The first gap of a non-separable three-dimensional optical lattice, without searching the zone

An atom in the infinite continuum has H = −(∂x² + 0.75∂y² + 2∂z²) + V, of period 2π in each coordinate, with

V = −0.6 C₁ − 0.6 C₂ − 0.5 C₃ − 0.2 C₄ − 0.1 C₅
C₁ = cos x
C₂ = cos y
C₃ = cos z
C₄ = cos x cos y
C₅ = cos 2x cos z

All quantities are dimensionless, and Eₙ(k) is the nth Bloch level. Bound Δ = min E₂(k) − max E₁(k).

Bounds are rounded outwards (lower ones down, upper ones up). Percentages and bounds on Δ come from the printed numbers.

First compare with separable potentials. For factors in [−1, 1], a product falls short of 1 by at most the sum of their shortfalls, and is at most the mean of their squares. Both bounds are exact at the origin:

−1 + cos x + cos y ≤ C₄ ≤ 1/2 + (1/4) cos 2x + (1/4) cos 2y
−1 + cos 2x + cos z ≤ C₅ ≤ 1/2 + (1/4) cos 4x + (1/4) cos 2z
V ≥ V₋ = −0.15 − 0.6 cos x − 0.05 cos 2x − 0.025 cos 4x − 0.6 cos y − 0.05 cos 2y − 0.5 cos z − 0.025 cos 2z
V ≤ V₊ = 0.3 − 0.8 cos x − 0.1 cos 2x − 0.8 cos y − 0.6 cos z

Their bands are sums of one-dimensional bands, whose edges are periodic or antiperiodic levels. Leaving out the constants:

axis | V₋: band 1 starts above | V₋: band 2 starts above | V₊: band 1 ends below
x | −0.164 | 0.505 | −0.233
y | −0.204 | 0.425 | −0.294
z | −0.062 | 0.734 | 0.180

So E₁ ≤ 0.3 − 0.233 − 0.294 + 0.18 = −0.047 and, exciting along y, E₂ ≥ −0.15 − 0.164 + 0.425 − 0.062 = 0.049. That proves Δ ≥ 0.096.

Next put walls at x, y, z = ±π. Every Bloch state is allowed by free (Neumann) walls, and every state within hard (Dirichlet) walls obeys any Bloch condition. So at all k, E₂ is at least the second free level N₂, and E₁ at most the first hard level D₁. The box's states separate by parity. Term by term, V ≥ v = −(0.6×1 + 0.6×1 + 0.5×1 + 0.2×1 + 0.1×1) = −2.

The factor cosⁿ(x/2) vanishes on the walls, and has ⟨−∂x²⟩ = n²/(8n − 4) and ⟨cos hx⟩ = n!²/[(n − h)!(n + h)!]. The product with n = 2, 2 and 1 has kinetic energy 1/3 + 1/4 + 1/2, and ⟨C₁⟩ = 2/3, ⟨C₂⟩ = 2/3, ⟨C₃⟩ = 1/2, ⟨C₄⟩ = 4/9 and ⟨C₅⟩ = 1/12. So D₁ ≤ −0.063, which with the bound from V₋ gives Δ ≥ 0.112.

N₂ is the least of the second all-even free level and the other parities' lowest ones.

In large bases of sines and cosines, Ritz's method and a Schur complement, with V ≥ −2 on the omitted functions, give:

walls | first function | its energy | lowest level | second level
free | 1 | 0 | [−0.478, −0.477] | [0.706, 0.707]
free | sin(z/2) | 0.75 | [0.325, 0.326] | –
free | sin(y/2) | 0.4875 | [0.21222, 0.21223] | –
free | sin(x/2) | 0.55 | [0.275, 0.276] | –
free | sin(y/2) sin(z/2) | 1.2375 | [1.012, 1.013] | –
free | sin(x/2) sin(z/2) | 1.3 | [1.057, 1.058] | –
free | sin(x/2) sin(y/2) | 0.9875 | [0.837, 0.838] | –
free | sin(x/2) sin(y/2) sin(z/2) | 1.7375 | [1.622, 1.623] | –
hard | cos(x/2) cos(y/2) cos(z/2) | 0.0375 | [−0.10759, −0.10758] | –

So N₂ ≥ 0.21222, from the sin(y/2) level, D₁ ≤ −0.10758, and Δ ≥ 0.31980. Conversely, E₂ ≤ 0.21223 at k = (0, 1/2, 0) and E₁ ≥ −0.10759 at (1/2, 1/2, 1/2), so Δ ≤ 0.31982. Reflected in the walls, a box's states are Bloch states, and here the walls lose nothing within the precision. Smaller bases, with at least one function for each level, fall short of that upper bound on Δ as follows.

kinetic energy up to | free functions | N₂ ≥ | D₁ ≤ | Δ ≥ | relative shortfall | time
1 | 11 | −0.93 | 0.04 | −0.97 | 403% | 42 ms
2.5 | 28 | 0.07 | −0.02 | 0.09 | 72% | 0.1 s
5 | 65 | 0.2110 | −0.1035 | 0.3145 | 1.7% | 67 ms
10 | 159 | 0.21222 | −0.10744 | 0.31966 | 0.050% | 0.1 s
20 | 398 | 0.21222 | −0.10758 | 0.31980 | 0.0063% | 0.1 s

Moving one pair of walls to 0 and 2π gives N₂ ≥ −0.424 and D₁ ≤ 0.619 for x; N₂ ≥ −0.451 and D₁ ≤ 0.58 for y; N₂ ≥ −0.185 and D₁ ≤ 0.407 for z. Each of these fails to separate the bands.